The mixture A₄B in a three-dimensional trap, with Gaussian forces

Four bosons A of mass 6 and one particle B of mass 1 move in ℝ³, each with p²/2m + ½mx² (ħ = ω = 1). A pair at distance r has V = 2 exp(−r²/2.25) for AA and V = 4 exp(−r²/2.25) for AB. E is the ground-state energy.

Bounds, including those on the pairs' levels, are rounded outwards (lower ones down, upper ones up). The gap and its percentage come from the printed numbers.

The total mass is 24 + 1 = 25. Post's identity makes H − 3/2 a sum of pair terms ½wp² + ½kr² + V, with k = mm′/25 and w = (m + m′)²/(25mm′). Bazley's projection certifies their levels.
pair | number | k | w | √(wk) | first order | level ≥
AA | 6 | 36/25 | 4/25 | 0.4800 | 0.7200 + 1.6257 | 2.2453
AB | 4 | 6/25 | 49/150 | 0.2800 | 0.4200 + 2.1376 | 1.3116
So E ≥ 1.5 + 6 × 2.2453 + 4 × 1.3116 = 20.2182.

The internal kinetic energy of A₄ can be reshared, since any normalized mix of pᵢ − P/N, pⱼ − P′/N′ and two species' relative momentum is conjugate to r, with P and P′ their total momenta. A share s from N bosons of total mass M gives like pairs w = 4s/M, and n unlike pairs √w = Σ√(s(N − 1)²/Mn) + √((M + M′)²/25MM′n). A gives 0.934 (was 24/25) to AA and 0.066 (was 1/25) to AB (80 ms to optimize).
pair | w, rounded down | √(wk) | first order | level ≥
AA | 0.934 × 1/6 ≥ 0.15566 | 0.47345 | 0.7102 + 1.6300 | 2.2399
AB | [√(0.066 × 3/32) + √(25/96)]² ≥ 0.34688 | 0.2885 | 0.4328 + 2.1047 | 1.3209
Now E ≥ 1.5 + 6 × 2.2399 + 4 × 1.3209 = 20.2230.

From above take exp(−½Σar²), with a = 0.82 for AA and 0.058 for AB. A pair has ⟨r²⟩ = (3/2)R and ⟨exp(−r²/2.25)⟩ = (1 + R/2.25)^(−3/2), where R is its resistance in a network of conductances a. Modes within A have stiffness 4 × 0.82 + 1 × 0.058 = 3.338. Energies are rounded up.
pair | R | (3/4)a(1/m + 1/m′) | (3/4)kR | ⟨V⟩ | all such pairs
AA | 2/3.338 ≈ 0.59916 | 0.2050 | 0.6471 | 1.4036 | 13.5342
AB | (3/4)/3.338 + 1/0.2320 ≈ 4.53503 | 0.0508 | 0.8164 | 0.7639 | 6.5244
With the centre of mass, E ≤ 21.5586.

So 20.2230 ≤ E ≤ 21.5586. The gap 1.3356 is 12% of the trial state's Σ|⟨V⟩| = 11.5, and resharing gained little. Gaussians of the unrounded widths overshoot the reshared levels by totals of 0.0339 for AA and 1.2671 for AB, leaving 0.0346 for the trial state's extra kinetic energy and rounding.

Changing only AB gives:
V for AB | A's share to AB | Post | reshared | upper
−4 exp(−r²/2.25) | 0.67 | 5.135 | 6.039 | 6.085
2 exp(−r²/2.25) | 0.048 | 19.281 | 19.282 | 19.741
8 exp(−r²/2.25) | 0.08 | 21.126 | 21.137 | 24.033